A renormalized lower bound for a spin-½ chain with XYY, YYX, XZ and ZX terms

Each site n ∈ ℤ has a spin ½, with Pauli matrices Xₙ, Yₙ, Zₙ, and

H = Σₙ [XₙYₙ₊₁Yₙ₊₂ + YₙYₙ₊₁Xₙ₊₂ + 0.5 (XₙZₙ₊₁ + ZₙXₙ₊₁)].

Bound the ground-state energy per site, e, by consistent marginals that a matrix-product tensor compresses.

Bounds are rounded outwards (lower ones down, upper ones up). Gaps come from the printed numbers.

Take the matrix-product state with A(↑) = [[8, 2], [−2, −3]] and A(↓) = [[−4, 5], [−5, −3]]. On the entries 11, 12, 22 of a symmetric M, its transfer map M → ΣAMAᵀ is [[80, −8, 29], [4, −41, −21], [29, 42, 18]], with leading eigenvalue 91.23. Contracting with the left and right fixed points [[0.725, 0.022], [0.022, 0.275]] and [[0.725, −0.022], [−0.022, 0.275]] (shown rounded) gives ⟨XₙYₙ₊₁Yₙ₊₂⟩ = −0.44517, ⟨YₙYₙ₊₁Xₙ₊₂⟩ = −0.44517, ⟨XₙZₙ₊₁⟩ = −0.55150 and ⟨ZₙXₙ₊₁⟩ = −0.55150, so e ≤ −1.4418. Bond dimension χ = 48 gives e ≤ −1.4791. The best product state found has −0.8431, which puts the correlation energy at about 0.6360. Gaps to −1.4791, in brackets below, are fractions of that.

Minimizing the energy over density matrices of a window whose left and right marginals agree gives e ≥ −2.217 on 3 sites (116%), −1.621 on 4 (22%), −1.523 on 5 (6.9%), −1.523 on 6 (6.9%) and −1.4847 on 7 (0.88%), the last in 3 s.

Beyond six sites, keep only ω = (1⊗W⊗1)ρ(1⊗W⊗1)ᵀ, of side 4χ², where W sends the inner spins to the product of their matrices: ↑↑ → [[60, 10], [−10, 5]], ↑↓ → [[−42, 34], [23, −1]], ↓↑ → [[−42, −23], [−34, −1]], ↓↓ → [[−9, −35], [35, −16]], and so on. If R and L multiply in one more spin's matrix on the right and on the left, the next length's ω′ ⪰ 0 has tr_right ω′ = (1⊗R)ω(1⊗R)ᵀ and tr_left ω′ = (L⊗1)ω(L⊗1)ᵀ. The true state meets all these conditions whatever the tensor, so each entry below is a lower bound on e. A column ends when it stalls, closes the gap or grows costly.

sites | side of ρ | the tensor above | a χ = 3 tensor with energy −1.4695 | a χ = 4 tensor with energy −1.4761
8 | 256 | −1.4878 (1.4%), 0.3 s | −1.48531 (0.98%), 0.9 s | −1.4847 (0.88%), 5 s
12 | 4096 | −1.4865 (1.2%), 0.5 s | −1.4832 (0.64%), 2 s | −1.4816 (0.39%), 18 s
16 | 65536 | −1.4865 (1.2%), 0.7 s | −1.4831 (0.63%), 4 s | −1.4813 (0.35%), 33 s
24 | 2²⁴ | not run | −1.4831 (0.63%), 6 s | −1.4813 (0.35%), 69 s

Compression leaves a gap of 0.0022 at best in this table, 2.5 times smaller than the 0.0056 of seven full sites. A random χ = 2 tensor gives −1.520 (6.4%) on 12 sites. Altogether −1.4813 ≤ e ≤ −1.4791. The lower bound comes from the table's entry for 24 sites and χ = 4, and the upper from the state with χ = 48, by separate certificates that are not printed.

uncertified mean | optimum on 24 sites, χ = 4 | a trial state of large χ
XₙYₙ₊₁Yₙ₊₂ | −0.4772 | −0.4744
YₙYₙ₊₁Xₙ₊₂ | −0.4772 | −0.4744
XₙZₙ₊₁ | −0.5267 | −0.5304
ZₙXₙ₊₁ | −0.5267 | −0.5304